Spectral gap of a quantum graph with twelve vertices and 20 wires

The wires are AD, AK, BI, BK, CE, DE, DI, EJ, FG, FH, FI, GK, HI of length 1; AB, AC, AE, CF, GL, HJ, JK of length 2. The Hamiltonian is −d²/dx², with ψ continuous and outgoing slopes that add up to zero at each vertex, so λ₁ = 0. Bound the gap λ₂. How far does it rise when two vertices are merged?

Bounds are rounded outwards (lower ones down, upper ones up). Percentages and ratios come from the printed bounds.

Cutting GL disconnects the graph, so rearrangement compares it only with an interval of the same length 27 (Nicaise): λ₂ ≥ π²/729 ≥ 0.0135.

From above, take ψ linear on each wire, with A = −1, B = 0, C = −2, D = −1, E = −2, F = 1, G = 4, H = 0, I = 0, J = −1, K = 1, L = 10.

wire | ℓ | ∫ψ′² | ∫ψ | ∫ψ²
AB | 2 | 1/2 | −1 | 2/3
AC | 2 | 1/2 | −3 | 14/3
AD | 1 | 0 | −1 | 1
AE | 2 | 1/2 | −3 | 14/3
AK | 1 | 4 | 0 | 1/3
BI | 1 | 0 | 0 | 0
BK | 1 | 1 | 1/2 | 1/3
CE | 1 | 0 | −2 | 4
CF | 2 | 9/2 | −1 | 2
DE | 1 | 1 | −3/2 | 7/3
DI | 1 | 1 | −1/2 | 1/3
EJ | 1 | 1 | −3/2 | 7/3
FG | 1 | 9 | 5/2 | 7
FH | 1 | 1 | 1/2 | 1/3
FI | 1 | 1 | 1/2 | 1/3
GK | 1 | 9 | 5/2 | 7
GL | 2 | 18 | 14 | 104
HI | 1 | 0 | 0 | 0
HJ | 2 | 1/2 | −1 | 2/3
JK | 2 | 2 | 0 | 2/3
all | 27 | 109/2 | 5 | 428/3

With its mean removed, λ₂ ≤ (109/2)/(428/3 − 5²/27) = 2943/7654 ≤ 0.3846.

On all such functions, ∫ψ′² − 0.36∫ψ² has the diagonal (2.54, 2.02, 1.4, 2.64, 2.9, 2.9, 2.02, 2.02, 3.52, 1.4, 2.9, 0.26) and the off-diagonals −1.06 for ℓ = 1 and −0.62 for ℓ = 2. Of its pivots 2.54, 1.87, 1.24, 2.10, 0.280, 0.722, 0.464, −4.76, 51.7, 1.85, 2.99, 0.027, one is negative, so these functions' gap exceeds 0.36. The rest of a general ψ vanishes at the vertices, adds its energy without a cross term, and costs at least π²/4. By Cauchy–Schwarz, 1/λ₂ ≤ 1/0.36 + 4/π², so λ₂ ≥ 0.3141. Dividing the wires into equal elements, the same two arguments give:

length | nodes | lower | upper | width/upper | time
1 | 19 | 0.339 | 0.353 | 4.0% | 1 ms
1/2 | 46 | 0.3416 | 0.3447 | 0.90% | 2 ms
1/4 | 100 | 0.34203 | 0.34278 | 0.22% | 6 ms
1/8 | 208 | 0.34213 | 0.34232 | 0.056% | 20 ms

On a wire of length ℓ, a solution of energy k² is fixed by its end values, which allows an exact count. The number of levels below k² is Σ⌊kℓ/π⌋ plus the number of negative Gaussian pivots of the vertex matrix with diagonal Σ cot kℓ and off-diagonals −1/sin kℓ.

Here every kℓ is below π, so only the pivots count.

k | pivots, A to L | count
0.58495 | 4.29, 3.17, 2.06, 3.58, 0.272, −2.05, 5.04, 4.54, 28.6, 3.06, 5.04, 1.9×10⁻⁶ | 1
0.58496 | 4.29, 3.17, 2.06, 3.58, 0.271, −2.06, 5.04, 4.53, 28.6, 3.06, 5.04, −3.4×10⁻⁵ | 2

The count alone gives 0.342166 ≤ λ₂ ≤ 0.342179, and its lower bound is 25 times the first one.

Merging is one constraint, so the new gap lies between λ₂ and λ₃. The same count gives λ₃ ≤ 0.6256, and is repeated for eight of the 66 pairs, starting where the trial ψ differs most.

merged | trial ψ at its vertices | new λ₂ ≥ | new λ₂ ≤ | change of midpoint
C with L | −2, 10 | 0.62010 | 0.62011 | +81%
K with L | 1, 10 | 0.54869 | 0.54870 | +60%
G with I | 4, 0 | 0.44773 | 0.44774 | +31%
B with C | 0, −2 | 0.34826 | 0.34827 | +1.8%
J with K | −1, 1 | 0.35711 | 0.35712 | +4.4%
B with K | 0, 1 | 0.34774 | 0.34775 | +1.6%
H with J | 0, −1 | 0.34850 | 0.34851 | +1.9%
D with J | −1, −1 | 0.34227 | 0.34228 | +0.03%

Among these, the largest rise is 81%, for C with L.